Classical Heisenberg spins on the checkerboard lattice, with J₁, J₂ and J₄

The infinite checkerboard lattice consists of the integer points (x, y) with x + y odd, with metric R² = x² + y². Only symmetries that also keep the grid of points with x and y both even count. Each site has a classical unit vector S in three dimensions, and H = Σ J Sᵢ·Sⱼ, counting each pair once, with couplings labelled by symmetry class.

class | R² | example | pairs per site
1 | 2 | (1,0) to (0,1) | 2
2 | 4 | (−1,0) to (1,0) | 1
4 | 10 | (3,0) to (0,1) | 4

Bound the ground-state energy per site, E₀, for (J₁, J₂, J₄) = (−3, 1, −1), (3, 1, −1), (4, −2, −1) and (−8, −1, 2).

Decimal bounds are rounded outwards (lower ones down, upper ones up). Gaps come from the printed bounds.

The Luttinger–Tisza method relaxes |S| = 1 on every site to ⟨|S|²⟩ = 1 on average. The energy is then a quadratic form in Fourier modes, so E₀ ≥ min λ(k), where λ is the lowest eigenvalue of Λ = ½ Σ J e^(ik·r), summed over the separations r from one sublattice to another. Here k·r = ux + vy, and the sublattices are those of (0,1) and (1,0). The nonzero upper entries are
Λ₁₁ = J₂ cos 2v
Λ₁₂ = 2J₁ cos u cos v + 2J₄(cos 3u cos v + cos u cos 3v)
Λ₂₂ = J₂ cos 2u

Symmetric points of the zone, with some exact eigenvalues, are:
k₁ = (0°, 0°): J₂ − 2J₁ − 4J₄, 2J₁ + J₂ + 4J₄
k₂ = (90°, 0°): −J₂, J₂
k₃ = (90°, 90°): −J₂ (×2)

For (−3, 1, −1), in terms of each class's mean C = ⟨Sᵢ·Sⱼ⟩, the energy per site is E = −6C₁ + C₂ − 4C₄ ≥ −11. A squared sum of the spins a, b, c, … of a cluster is never negative, and averaging it over the cluster's symmetry images constrains these means. Brackets give the classes of its pairs. Elaborate squares can do better than simple ones, but are listed only where they match the best bound from λ.
On the triangle a (0,−1), b (3,0), c (0,1) [ac in class 2; ab, bc in 4], ⟨|a − 2b + c|²⟩ = 6 + 2C₂ − 8C₄, so L₁ = 3 + C₂ − 4C₄ ≥ 0. So E + 9 = L₁ + 6(1 − C₁) ≥ 0.
In floating point, λ = −9, −1, −1 at the symmetric points. The least found is −9, at k₁.
Collinear spins at azimuth k·r + φ on the site at r (one φ for each sublattice), with k = (0°, 0°), φ = (0°, 0°), all at polar angle 90° (as whenever none is given), have C = (1, 1, 1) and E = −9. So E₀ = −9. Relative to the size of the upper bound, the gaps were 22% (bonds) and 0 (squares).

For (3, 1, −1), E = 6C₁ + C₂ − 4C₄ ≥ −11.
On the 4-site cluster a (0,−1), b (1,0), c (3,0), d (0,1) [ab, bd in 1; ad, bc in 2; ac, cd in 4], ⟨|a + b − c + d|²⟩ = 4 + 4C₁ − 4C₄, so L₂ = 1 + C₁ − C₄ ≥ 0.
On the square a (0,−1), b (−1,0), c (1,0), d (0,1) [ab, ac, bd, cd in 1; ad, bc in 2], ⟨|a + b + c + d|²⟩ = 4 + 8C₁ + 4C₂, so L₃ = 1 + 2C₁ + C₂ ≥ 0. So E + 5 = 4L₂ + L₃ ≥ 0.
Here λ = −1, −1, −1 at the symmetric points. The least found is −5, at k = (45°, 45°).
Coplanar spins with k = (45°, 45°), φ = (0°, 180°) have C = (−1/2, 0, 1/2) and E = −5. So E₀ = −5. The gaps were 120% (bonds) and 0 (squares). The lower bound used only ⟨|S|²⟩ = 1, so it holds for every mode. The uniform mode has eigenvalue 3, so at magnetization M, E ≥ −5 + 8M², and a field h ≥ 16, which adds −hM, saturates the spins.

For (4, −2, −1), E = 8C₁ − 2C₂ − 4C₄ ≥ −14.
On the sites of L₂, L₄ = ⟨|a + 2b − c + d|²⟩ = 7 + 8C₁ − 2C₂ − 4C₄ ≥ 0. So E + 7 = L₄ ≥ 0.
Here λ = −6, −2, 2 at the symmetric points. The least found is −7, at k = (30°, 30°).
Coplanar spins with k = (30°, 30°), φ = (0°, 180°) have C = (−3/4, 1/2, 0) and E = −7. So E₀ = −7. The gaps were 100% (bonds) and 0 (squares).

For (−8, −1, 2), E = −16C₁ − C₂ + 8C₄ ≥ −25.
On the sites of L₃, ⟨|b + c − a − d|²⟩ = 4 − 8C₁ + 4C₂, so L₅ = 1 − 2C₁ + C₂ ≥ 0.
On the sites of L₂, L₆ = ⟨|a − 2b + c + d|²⟩ = 7 − 8C₁ − 2C₂ + 4C₄ ≥ 0.
On the sites of L₂, ⟨|a − b + c + d|²⟩ = 4 − 4C₁ + 4C₄, so L₇ = 1 − C₁ + C₄ ≥ 0. So E + 53/4 = (3/2)L₅ + (5/4)L₆ + 3L₇ ≥ 0.
Here λ = −9, −1, 1 at the symmetric points. The least found is −12.7813, at k = (35.9°, 35.9°). A grid of N steps along each reciprocal period misses at most B(2π/N)²/8, where B sums bounds on Λ's second derivatives in those phases. With B = 30, the grids N = 8, 64, 8192 (refined only where needed, in interval arithmetic) have the least λ = −12.3420, −12.7773, −12.7812, and so prove E₀ ≥ −14.7, −12.814, −12.7813.
Coplanar spins with k = (35.9°, 35.9°), φ = (0°, 0°) have C = (0.65617, 0.31233, −0.24628) and E ≤ −12.7812. So −12.7813 ≤ E₀ ≤ −12.7812. The gaps were 96% (bonds), 3.7% (squares) and 0.00078% (Luttinger–Tisza, all from the grid and rounding).